A one-dimensional complex A₃BC with contact forces

The real line holds three bosons A of mass 4 and charge −1, one particle B of mass 4 and charge 1 and one particle C of mass 1 and charge 1. H = Σpᵢ²/2mᵢ + Σgᵢⱼδ(xᵢ − xⱼ) over ten pairs (ħ = 1), with the charges' products g(AA) = 1, g(AB) = −1, g(AC) = −1 and g(BC) = 1. Is A₃BC stable, and where is the bottom E of its spectrum?

Decimal bounds are rounded outwards (lower ones down, upper ones up). Percentages come from the printed bounds.

A pair of reduced mass μ has the cusp exp(−κ|x|), with κ = −μg: κ(AA) = −1 × 2 = −2, κ(AB) = 1 × 2 = 2, κ(AC) = 1 × 4/5 = 4/5 and κ(BC) = −1 × 4/5 = −4/5. So AB is bound at −½ × 2 × 1 = −1 and AC is bound at −½ × 4/5 × 1 = −2/5.

Hall–Post: the internal kinetic energy is the sum of the pairs' relative ones with weights (mᵢ + mⱼ)/17, and each weight divides that pair's energy. Dropping the AA and BC repulsion leaves E ≥ −3 × 1/(8/17) − 3 × (2/5)/(5/17) = −2091/200 = −10.4550.

Barta: E is at least the least Hψ/ψ of any positive ψ. The product ψ of the ten cusps cancels every δ, and decays in each gap at the rate a = Σκ of the pairs spanning it. With vᵢ = −∂ᵢ ln ψ/mᵢ, the ten orderings up to reflection have
ordering | a | v | Hψ/ψ = −Σ½mv²
AAABC | −6/5, 8/5, 42/5, 8/5 | 3/10, −7/10, −17/10, 17/10, 8/5 | −14
AAACB | −6/5, 8/5, 42/5, 26/5 | 3/10, −7/10, −17/10, 16/5, 13/10 | −386/25
AABAC | −6/5, 8/5, −6/5, 8/5 | 3/10, −7/10, 7/10, −7/10, 8/5 | −22/5
AABCA | −6/5, 8/5, −6/5, −6/5 | 3/10, −7/10, 7/10, 0, −3/10 | −58/25
AACAB | −6/5, 8/5, 0, 26/5 | 3/10, −7/10, 8/5, −13/10, 13/10 | −46/5
AACBA | −6/5, 8/5, 0, −6/5 | 3/10, −7/10, 8/5, 3/10, −3/10 | −14/5
ABAAC | −6/5, 0, −6/5, 8/5 | 3/10, −3/10, 3/10, −7/10, 8/5 | −14/5
ABACA | −6/5, 0, −6/5, −6/5 | 3/10, −3/10, 3/10, 0, −3/10 | −18/25
ACAAB | −6/5, −6/5, 0, 26/5 | 3/10, 0, −3/10, −13/10, 13/10 | −178/25
BAAAC | 26/5, 0, −6/5, 8/5 | −13/10, 13/10, 3/10, −7/10, 8/5 | −46/5
The least value, in AAACB, proves E ≥ −386/25 = −15.4400. The rate between AC and A₂B is −6/5, so ψ is not normalizable and is no trial state.

The v need not be a gradient. Squaring ∂ᵢ + mᵢvᵢ proves E ≥ −max Σ½mv² whenever the separation speeds of two neighbours, before and after their exchange, add up to at least −2g: −2 for AA, 2 for AB, 2 for AC and −2 for BC. The optimum rounds to this, with v reversed and negated in mirror images.
ordering | v | Σ½mv²
AAABC | 0, 0, −0.93, 0.81, 0.51 | 3.17205
AAACB | 0, 0, −0.75, 1.96, 0.26 | 3.181
AABAC | 0, −0.94, 0.16, 0.42, 1.44 | 3.208
AABCA | 0, −0.98, 0.46, −0.37, 0.61 | 3.15665
AACAB | 0, −0.83, 0.52, −0.19, 0.89 | 3.1694
AACBA | −0.01, −0.86, 1.01, −0.16, 0.76 | 3.19585
ABAAC | −0.68, −0.15, 0.75, −0.25, 1.38 | 3.172
ABACA | −0.89, −0.28, 0.28, 0.41, 0.78 | 3.19865
ACAAB | −0.63, −0.22, 0.43, −0.57, 0.82 | 3.1824
BAAAC | −0.73, 0.74, 0, −0.32, 1.27 | 3.17225
In ABAAC, for instance, AB has 0.53 + 1.47 = 2 with BAAAC, BA has 0.9 + 1.1 = 2 with AABAC, AA has 2 × (−1) = −2 and AC has 1.63 + 0.37 = 2 with ABACA. Hence E ≥ −3.208.

For an upper bound, let the rate in a gap depend freely on the two groups that it separates: a = 1.2 for A–A₂BC, 4.1 for B–A₃C, 1.4 for C–A₃B, 3.5 for A₂–ABC, 2.2 for AB–A₂C, 1.2 for AC–A₂B and 6.5 for BC–A₃.
ordering | probability | v | Σ½mv² | contacts Σga
AAABC | 0.0240 | −0.3, −0.575, −0.75, 1.275, 1.4 | 6.198 | 1.2 + 3.5 − 6.5 + 1.4 = −0.4
AAACB | 0.0082 | −0.3, −0.575, −0.75, 2.4, 1.025 | 6.948 | 1.2 + 3.5 − 6.5 + 4.1 = 2.3
AABAC | 0.1300 | −0.3, −0.575, 0.575, −0.05, 1.4 | 2.488 | 1.2 − 3.5 − 1.2 − 1.4 = −4.9
AABCA | 0.1517 | −0.3, −0.575, 0.575, 0, 0.3 | 1.683 | 1.2 − 3.5 + 1.2 − 1.2 = −2.3
AACAB | 0.0242 | −0.3, −0.575, 1.3, −0.475, 1.025 | 4.239 | 1.2 − 3.5 − 2.2 − 4.1 = −8.6
AACBA | 0.0827 | −0.3, −0.575, 1.3, 0.25, 0.3 | 1.991 | 1.2 − 3.5 + 2.2 − 1.2 = −1.3
ABAAC | 0.2068 | −0.3, −0.25, 0.25, −0.05, 1.4 | 1.415 | −1.2 − 2.2 + 1.2 − 1.4 = −3.6
ABACA | 0.2413 | −0.3, −0.25, 0.25, 0, 0.3 | 0.6100 | −1.2 − 2.2 − 1.2 − 1.2 = −5.8
ACAAB | 0.0706 | −0.3, 0, −0.25, −0.475, 1.025 | 2.858 | −1.2 − 1.2 + 2.2 − 4.1 = −4.3
BAAAC | 0.0605 | −1.025, 0.475, 0.25, −0.05, 1.4 | 3.663 | −4.1 + 2.2 + 1.2 − 1.4 = −2.1
The unrounded entries give E ≤ −1.9521, and sums of 3, 8 and 24 such functions, with identical particles told apart and then symmetrized, give −2.1258, −2.1846 and −2.2310 (4.3 s).

Against E ≤ −2.2310, relative gaps are 369% for Hall–Post, 592% for Barta and 43% for the unrounded v, whose bound is −3.1807 (20 ms). Dropping the AA repulsion lowers that to −4.759. Dropping the BC repulsion lowers that to −3.897.

The same bound on the fragments gives thresholds of at least −2.2944 for C + A₃B, at least −2.2413 for A + A₂BC, at least −2.1778 for AC + A₂B, at least −1.9236 for AB + A₂C, at least −1.3830 for B + A₃C, at least −1.1393 for A₂ + ABC and 0 for BC + A₃. The upper bound is not below the value for C + A₃B, so stability is left open.